Particular solutions in a convex triangle

The vertices are A(0, 0), B(7, 1) and C(0, 3), anticlockwise. Enclose the lowest eigenvalues of the continuum −∇² with hard walls.

Bounds are rounded outwards (lower ones down, upper ones up), and the relative error ε is rounded up.

In polar coordinates about a corner, with θ = 0 on the next side and continuous across the polygon, write [ν] = J_ν(1.65r) sin νθ. If ν is a multiple of 180°/angle, this vanishes on both adjacent sides. The sum u of the terms below solves −∇²u = 1.65²u exactly, and is fitted to be small on the walls. Every fit starts from an accurate finite-element estimate of the level.

corner | angle | terms | r, θ at (1.4, 1.4) | value there
A | 81.87° | 0.41[2.199] + 0.21[4.397] + 0.1[6.596] | 1.980, 36.9° | 0.1988
B | 24.08° | 0.54[7.476] | 5.614, 11.9° | 0.1779
C | 74.05° | 1.32[2.431] − 0.79[4.861] + 0.2[7.292] | 2.126, 41.2° | 0.6236

side | u at its midpoint, corner by corner | proved bound on its size along the side
AB | −0.012 | 0.021
BC | −0.0070 | 0.011
CA | 0.0057 | 0.0099

On the disc of radius 1.15 about (1.4, 1.4), the angular mean of u is 1.000 J₀(1.65r), whose square integrates to 1.000²π×1.15²(J₀² + J₁²), with J₀ = 0.283 and J₁ = 0.581 at the rim. So ‖u‖ ≥ 1.31. Then ε = (wall maximum)√area/‖u‖ ≤ 0.021√10.5/1.31 ≤ 0.052, and Moler–Payne puts a level between 1.65²/(1 ± ε), in [2.58, 2.88]. It is λ₁, since finite elements prove λ₂ ≥ 4.75. Longer sums, with the wavenumber refitted, give:

terms | relative error ε | lower | upper | time
8 | 0.047 | 2.60 | 2.87 | 40 ms
16 | 0.011 | 2.704 | 2.765 | 70 ms
24 | 0.0038 | 2.723 | 2.745 | 0.1 s
32 | 0.0019 | 2.729 | 2.740 | 0.2 s
40 | 0.0011 | 2.7313 | 2.7374 | 0.2 s
48 | 0.0067 | 2.716 | 2.753 | 0.2 s

With one corner left out and all 24 terms placed at the others, ε is 0.0030 without B (ν = 7.476), 0.0019 without A (ν = 2.199) and 0.0012 without C (ν = 2.431).

Higher levels are enclosed in the same way, and numbered by finite-element bounds on their neighbours.

level | the one before ≤ | the next ≥ | ε, 48 terms | enclosure
2 | 2.74 | 7.11 | 0.041 | 4.60 to 5.00
3 | 4.80 | 7.88 | 0.0017 | 7.193 to 7.218
4 | 7.21 | 9.84 | 0.0047 | 7.957 to 8.033